Bounds on BHe₂⁷⁺ (line with spacings R and 2R, R = 0.8 bohr) carried over from other molecules

Two electrons move in the continuum around fixed nuclei: He(1), B and He(2) lie on a line in that order, with spacings R and 2R, where R = 0.8. In atomic units Ĥ = h₁ + h₂ + 1/r₁₂, with h = −∇²/2 − 2/r_He(1) − 5/r_B − 2/r_He(2). Energies omit the nuclear repulsion, 10/0.8 + 10/1.6 + 4/2.4 ≈ 20.417. The point group is C∞v, of whose rotations about the z axis only multiples of 45° are used to sort the states. How well do certified results for other charges and sizes bound the energy E of its lowest singlet and triplet, with no new integral?

Bounds are rounded outwards (lower ones down, upper ones up), with L/κ and its weighted sum rounded down and the cost of missing charge up. Percentages come from the printed numbers.

Let another molecule have the certified lower bound L, and fit on some of these centres when enlarged κ times. Scaling gives κT − ΣZ/r + 1/r₁₂ ≥ L/κ with its charges Z, where T is the kinetic energy. From a library of solved molecules of comparable charge and size, a linear program picks some, with weights w that use no more repulsion than Ĥ has (Σw ≤ 1), and leave a share t = 1 − Σwκ ≥ 0 of T. If charges totalling z are missing once w is rounded down, they and tT are bounded like a hydrogenic atom, which costs z²/t for singlets and 5z²/(8t) for triplets. Then E is at least Σ wL/κ less that cost. Each row names a molecule, its charges and the centres that it is put on, and κ is the first two centres' distance here over that in the molecule (rounded up if irrational).

singlets of diatomics | L | κ | Z at He(1) | Z at B | Z at He(2) | L/κ | w
LiHe³⁺ (3, 2) on B, He(1) | −10.109 | 0.8/1.5 = 8/15 | 2 | 3 | 0 | −18.955 | 0.49
CB⁹⁺ (6, 5) on B, He(1) | −51.191 | 0.8/0.6 = 4/3 | 5 | 6 | 0 | −38.394 | 0.203
CB⁹⁺ (6, 5) on B, He(2) | −40.480 | 1.6/1.25 = 1.28 | 0 | 6 | 5 | −31.625 | 0.069
ON¹³⁺ (8, 7) on B, He(2) | −73.250 | 1.6/1 = 1.6 | 0 | 8 | 7 | −45.782 | 0.236
weighted sum |  | 0.99792 | 1.995 | 4.99 | 1.997 | −30.0687 | 0.998

With z = 0.005 + 0.01 + 0.003 and t = 0.00208, E ≥ −30.0687 − 0.1558 = −30.2245.

singlets of up to three centres | L | κ | Z at He(1) | Z at B | Z at He(2) | L/κ | w
BLiH⁷⁺ (1, 5, 3) on He(1), B, He(2) | −28.285 | 0.8/0.8 = 1 | 1 | 5 | 3 | −28.285 | 6/19
BeHe₂⁶⁺ (2, 4, 2) on He(1), B, He(2) | −19.751 | 0.8/1 = 0.8 | 2 | 4 | 2 | −24.689 | 10/19
NeB¹³⁺ (10, 5) on B, He(1) | −119.619 | 0.8/0.4 = 2 | 5 | 10 | 0 | −59.810 | 2/19
BHe⁵⁺ (5, 2) on B, He(1) | −27.147 | 0.8/0.8 = 1 | 2 | 5 | 0 | −27.147 | 1/19
weighted sum |  | 1 | 2 | 5 | 2 | −29.6509 | 1

No charge is missing, so E ≥ −29.6509. From above, the library's best singlet trial function for this shape, that of BeHeH⁵⁺ (1, 4, 2) on He(1), B, He(2), with κ = 0.8, has T ≤ 13.661, 1/r₁₂ ≤ 2.191 and Σ1/r ≥ 2.034 at He(1), 7.372 at B and 0.995 at He(2), so E ≤ 13.661/0.8² + (2.191 − 2·2.034 − 5·7.372 − 2·0.995)/0.8 ≤ −29.563.

triplets of diatomics | L | κ | Z at He(1) | Z at B | Z at He(2) | L/κ | w
LiHe³⁺ (3, 2) on B, He(1) | −9.062 | 0.8/1.5 = 8/15 | 2 | 3 | 0 | −16.992 | 1/6
Li₂⁴⁺ (3, 3) on He(1), B | −12.860 | 0.8/1.25 = 0.64 | 3 | 3 | 0 | −20.094 | 5/12
CB⁹⁺ (6, 5) on B, He(1) | −46.157 | 0.8/0.6 = 4/3 | 5 | 6 | 0 | −34.618 | 1/12
OC¹²⁺ (8, 6) on B, He(2) | −63.101 | 1.6/1 = 1.6 | 0 | 8 | 6 | −39.439 | 0.25
FC¹³⁺ (9, 6) on B, He(2) | −72.637 | 1.6/1 = 1.6 | 0 | 9 | 6 | −45.399 | 1/12
weighted sum |  | 1 | 2 | 5 | 2 | −27.7324 | 1

No charge is missing, so E ≥ −27.7324.

triplets of up to three centres | L | κ | Z at He(1) | Z at B | Z at He(2) | L/κ | w
BeHe₂⁶⁺ (2, 4, 2) on He(1), B, He(2) | −16.158 | 0.8/1 = 0.8 | 2 | 4 | 2 | −20.198 | 1
weighted sum |  | 0.8 | 2 | 4 | 2 | −20.1980 | 1

With z = 1 and t = 0.2, E ≥ −20.1980 − 3.1250 = −23.3230. From above, the library's best triplet trial function for this shape, that of BeHe₂⁶⁺ (2, 4, 2) on He(1), B, He(2), with κ = 0.8, has T ≤ 11.635, 1/r₁₂ ≤ 0.962 and Σ1/r ≥ 3.287 at He(1), 5.109 at B and 0.868 at He(2), so E ≤ 11.635/0.8² + (0.962 − 2·3.287 − 5·5.109 − 2·0.868)/0.8 ≤ −22.936.

Solving this system directly shows the losses. In brackets is each bound's distance from the direct upper bound, relative to the ionization energy (the ion's ground energy, from a separate trial function, less this level's upper bound: −16.278 + 29.605 = 13.327 for ¹Σ⁺, −16.278 + 23.037 = 6.759 for ³Σ⁺):

spin | direct enclosure | direct, without electron repulsion | carried lower bounds | carried upper bound
singlet | [−29.6052320, −29.6051617] | −32.562 (22%) | −30.2245 (4.6%), −29.6509 (0.34%) | −29.563 (0.32%)
triplet | [−23.038076, −23.037492] | −24.264 (18%) | −27.7324 (69%), −23.3230 (4.2%) | −22.936 (1.5%)

The carried bounds alone put the triplet at least 6.2400 above the singlet.